Moment hierarchy for the mixed-spin (1, 1/2) Heisenberg model on a bond-depleted square lattice, J = (1, 0.6, 0.6, 0.3)

Spins 1 (A sites) and 1/2 (B and C sites) sit on an infinite square lattice with 1/8 of its bonds removed. Its 2D cell has four sites (A1, A2, B, C), and A1(1,0) is A1 shifted by (1,0) cells. Each cell's seven bonds form four symmetry classes:
class 1, J₁ = 1: A1–A1(1,0), A2–A2(1,0) (making chains)
class 2, J₂ = 0.6: B–B(1,0) (making chains)
class 3, J₃ = 0.6: A1–C, A2–C(0,1) (making three-site paths)
class 4, J₄ = 0.3: A1–B, A2–B (making three-site paths)
H = Σ J Sᵢ·Sⱼ counts each bond once, with ħ = 1. Bound the ground-state energy per site, e.

Bounds and proved ranges are rounded outwards (lower ends down, upper ends up). Gaps and percentages come from the printed numbers.

Let c₁, c₂, c₃, c₄ be the means of ⟨S·S⟩ over each class. Then e = 0.5 c₁ + 0.15 c₂ + 0.3 c₃ + 0.15 c₄. Squares give a first bound. Their four-spin terms cancel by S×S = iS, and an unbonded pair is given its extreme S·S.
Let S be A1's spin, and L₁ the sum over A1(1,0), A1(−1,0), L₃ the spin of C and L₄ the spin of B. For U = −3.3 S − 0.9 L₁ − L₃ − 0.3 L₄ + iS×(0.9 L₁ + L₃ + 0.3 L₄) and V = 3.3 + S·(0.9 L₁ + L₃ + 0.3 L₄),
  0 ≤ U†·U + V² = 32.67 + 15.39 S·L₁ + 16.8 S·L₃ + 5.67 S·L₄ + 2.43 L₁² + 5.4 L₁·L₃ + 1.62 L₁·L₄ + 3L₃² + 1.8 L₃·L₄ + 0.27 L₄².
On average S·L₁ = 2c₁, S·L₃ = c₃, S·L₄ = c₄, L₁² ≤ 6, L₁·L₃ ≤ 1, L₁·L₄ ≤ 1, L₃² = 0.75, L₃·L₄ ≤ 0.25 and L₄² = 0.75, so 30.78 c₁ + 16.8 c₃ + 5.67 c₄ ≥ −57.1725.
Let S be B's spin, and L₂ the sum over B(1,0), B(−1,0) and L₄ the sum over A1, A2. For U = −2.4 S − 0.5 L₂ − 0.2 L₄ + iS×(L₂ + 0.3 L₄) and V = 1.2 + S·(L₂ + 0.3 L₄),
  0 ≤ U†·U + V² = 5.76 + 7.6 S·L₂ + 2.91 S·L₄ + L₂² + 0.65 L₂·L₄ + 0.1075 L₄².
On average S·L₂ = 2c₂, S·L₄ = 2c₄, L₂² ≤ 2, L₂·L₄ ≤ 2 and L₄² ≤ 6, so 15.2 c₂ + 5.82 c₄ ≥ −9.705.
Let S be C's spin, and L₃ the sum over A1, A2(0,−1). For U = −3S − 0.5 L₃ + iS×L₃ and V = 1.5 + S·L₃,
  0 ≤ U†·U + V² = 9 + 10S·L₃ + L₃².
On average S·L₃ = 2c₃ and L₃² ≤ 6, so 20c₃ ≥ −15.
Multiplying by 0.01624, 0.009868 and 0.001355 and adding gives e ≥ −1.04458 + R, with the remainder R = 0.00014 c₁ + 0.000007 c₂ + 0.00007 c₃ + 0.00049 c₄ (rounded away from zero). Since c₁ ≥ −2, c₂ ≥ −3/4, c₃ ≥ −1 and c₄ ≥ −1, R ≥ −0.00085. So e ≥ −1.0455.

Any state bounds e from above. These repeat a unit along the given cell vectors, perhaps with commuting or disjoint gates on top, so that interval arithmetic can evaluate them on the infinite lattice.
optimized unit | repeated by | e ≤
eight unentangled spins | (2,0) (0,1) | −0.7625 + 10⁻⁶
eight spins with 14 commuting gates exp(−iθSᶻSᶻ), one a bond, in local axes | (2,0) (0,1) | −0.9188
two 12-site clusters | (6,0) (0,1) | −0.9011
two 12-site clusters joined by one 4-site and six 3-site gates | (6,0) (0,1) | −0.9428

The matrix ⟨P†Q⟩ over any list of operators is positive semidefinite in every state. A ground state averaged over symmetries keeps its energy, so entries can be equated under translations and 4 point operations, and many vanish or coincide by spin symmetries and time reversal. Optimizing over the remaining entries, or moments, is a semidefinite program, whose dual certificate is verified in interval arithmetic. Lists are centred on A1, B and C, with 1 included, and reach is the sum of an operator's sites' distances from the centre, in bonds. For example, with A1, A1(1,0), C as sites 0 to 2, the matrix's real part, summed over components, includes
P \ Q | S₀ | S₁ | S₂ | iS₀×S₁ | iS₀×S₂
S₀ | 2 | c₁ | c₃ | −c₁ | −c₃
S₁ | c₁ | 2 | ⟨S₁·S₂⟩ | c₁ | 0
S₂ | c₃ | ⟨S₁·S₂⟩ | 3/4 | 0 | c₃
iS₀×S₁ | −c₁ | c₁ | 0 | 4 − c₁ − ⟨(S₀·S₁)²⟩ | 2⟨S₁·S₂⟩ − Re⟨(S₀·S₁)(S₀·S₂)⟩
iS₀×S₂ | −c₃ | 0 | c₃ | 2⟨S₁·S₂⟩ − Re⟨(S₀·S₁)(S₀·S₂)⟩ | 1 − (1/2)c₃

rung | operators added (how many at each centre) | moments | e ≥ | relative gap to −0.9428 | uncertified c₁, c₂, c₃, c₄ | seconds
1 | Sᵢ to reach 1 (5+5+3) | 11 | −1.6637 | 76% | −2.00, −0.75, −1.22, −1.22 | <0.1
2 | Sᵢ to reach 4 (41+41+37) | 110 | −1.6637 | 76% | −2.00, −0.75, −1.22, −1.22 | <0.1
3 | Sᵢ·Sⱼ on bonds to reach 5 (32+32+26) | 228 | −1.4285 | 52% | −2.00, −0.39, −0.84, −0.78 | <0.1
4 | Sᵢ×Sⱼ on bonds to reach 5 (32+32+26) | 451 | −0.9983 | 5.9% | −1.35, −0.40, −0.64, −0.48 | 0.2
5 | rank-2 SᵢSⱼ on bonds to reach 5 (32+32+26) | 451 | −0.9983 | 5.9% | −1.35, −0.40, −0.64, −0.48 | 0.2
6 | products of spins two steps apart to reach 2 (42+42+21) | 1003 | −0.9851 | 4.5% | −1.33, −0.40, −0.64, −0.46 | 0.7
7 | three-spin products to reach 2 (24+24+4) | 1308 | −0.9822 | 4.2% | −1.32, −0.40, −0.64, −0.46 | 0.9
8 | Sᵢ to reach 7 (113+113+109); Sᵢ×Sⱼ on bonds to reach 9 (88+88+82); three-spin products to reach 4 (72+88+28) | 4320 | −0.9743 | 3.3% | −1.32, −0.40, −0.63, −0.45 | 18
Rank 2 is the symmetric traceless part of the tensor product, and pairs two steps apart get all three products. Three-spin products live on connected triples, as Sᵢ(Sⱼ·Sₖ) and Sᵢ·(Sⱼ×Sₖ). The levels of a two-arm star require 2c₁ ≥ −3, but rungs 1, 2 and 3 have −4.00, −4.00 and −4.00. Rung 4 has −2.70.

Starting from rung 7's −0.9822, each group of operators is either dropped or extended by one shell, and the extensions' gains were used to choose rung 8:
operators | e ≥ if dropped | next reach (how many) | moments | e ≥ if extended
Sᵢ | −1.0128 | 5 (61+61+57) | 1656 | −0.9802
Sᵢ·Sⱼ on bonds | −0.9860 | 7 (56+56+52) | 1527 | −0.9821
Sᵢ×Sⱼ on bonds | −1.0145 | 7 (56+56+52) | 1742 | −0.9790
rank-2 SᵢSⱼ on bonds | −0.9822 | 7 (56+56+52) | 1961 | −0.9822
products of spins two steps apart | −0.9883 | 4 (129+138+87) | 2315 | −0.9809
three-spin products | −0.9851 | 3 (64+72+28) | 1738 | −0.9799
Dropping Sᵢ×Sⱼ on bonds costs most, 0.0323 or 82% of that rung's gap. Of the extensions that were run, that of Sᵢ×Sⱼ on bonds gains most, 0.0032 or 8.1% of that rung's gap. Adding Sᵢ·Sⱼ on bonds gained 0.2352 at first, but only 0.0038 of that is lost by dropping them now.

Rung 8 raises the −1.0455 worked out above to −0.9743, with a separate certificate that isn't printed. So −0.9743 ≤ e ≤ −0.9428, which is 0.1803 to 0.2118 below the unentangled state's −0.7625. Quantum Monte Carlo on 960 sites at temperature 1/20 gives an uncertified −0.9563 ± 0.0002, 57% of the way from the lower bound to the upper. Minimizing and maximizing a mean under rung 7 and e ≤ −0.9428 bounds it too.
symmetry-averaged mean | rung 8, uncertified | best trial state | proved range
c₁ | −1.318 | −1.297 | −1.411 to −1.167
c₂ | −0.397 | −0.379 | −0.459 to −0.137
c₃ | −0.626 | −0.582 | not run
c₄ | −0.453 | −0.420 | −0.684 to −0.056
S·S on A1–B(1,0) (2 steps) | 0.383 | not run | 0.034 to 0.488
S·S on A1–C(1,0) (2 steps) | 0.436 | not run | 0.252 to 0.493
S·S on A1–A2(1,0) (3 steps) | −0.583 | not run | −1.112 to 0.793
S·S on A1–A2(1,−1) (3 steps) | −0.680 | not run | not run
S·S on A1–A2(2,0) (4 steps) | 0.585 | not run | not run

At other values of J₄, rung 7 and a state with commuting gates, its repeating unit and angles chosen afresh for each row, give these bounds, beside the rung's uncertified means:
J₄ | e ≥ | e ≤ | relative gap | c₁ | c₂ | c₃ | c₄ | S·S on A1–B(1,0)
−0.3 | −0.9759 | −0.9136 | 6.8% | −1.33 | −0.42 | −0.64 | 0.37 | −0.39
−0.1 | −0.9434 | −0.8752 | 7.8% | −1.34 | −0.45 | −0.64 | 0.26 | −0.26
0.1 | −0.9439 | −0.8757 | 7.8% | −1.34 | −0.45 | −0.64 | −0.28 | 0.27
0.5 | −1.0330 | −0.9693 | 6.6% | −1.30 | −0.36 | −0.63 | −0.55 | 0.43
0.7 | −1.0907 | −1.0246 | 6.5% | −1.29 | −0.32 | −0.63 | −0.60 | 0.44
1.1 | −1.2176 | −1.1442 | 6.4% | −1.25 | −0.27 | −0.62 | −0.66 | 0.44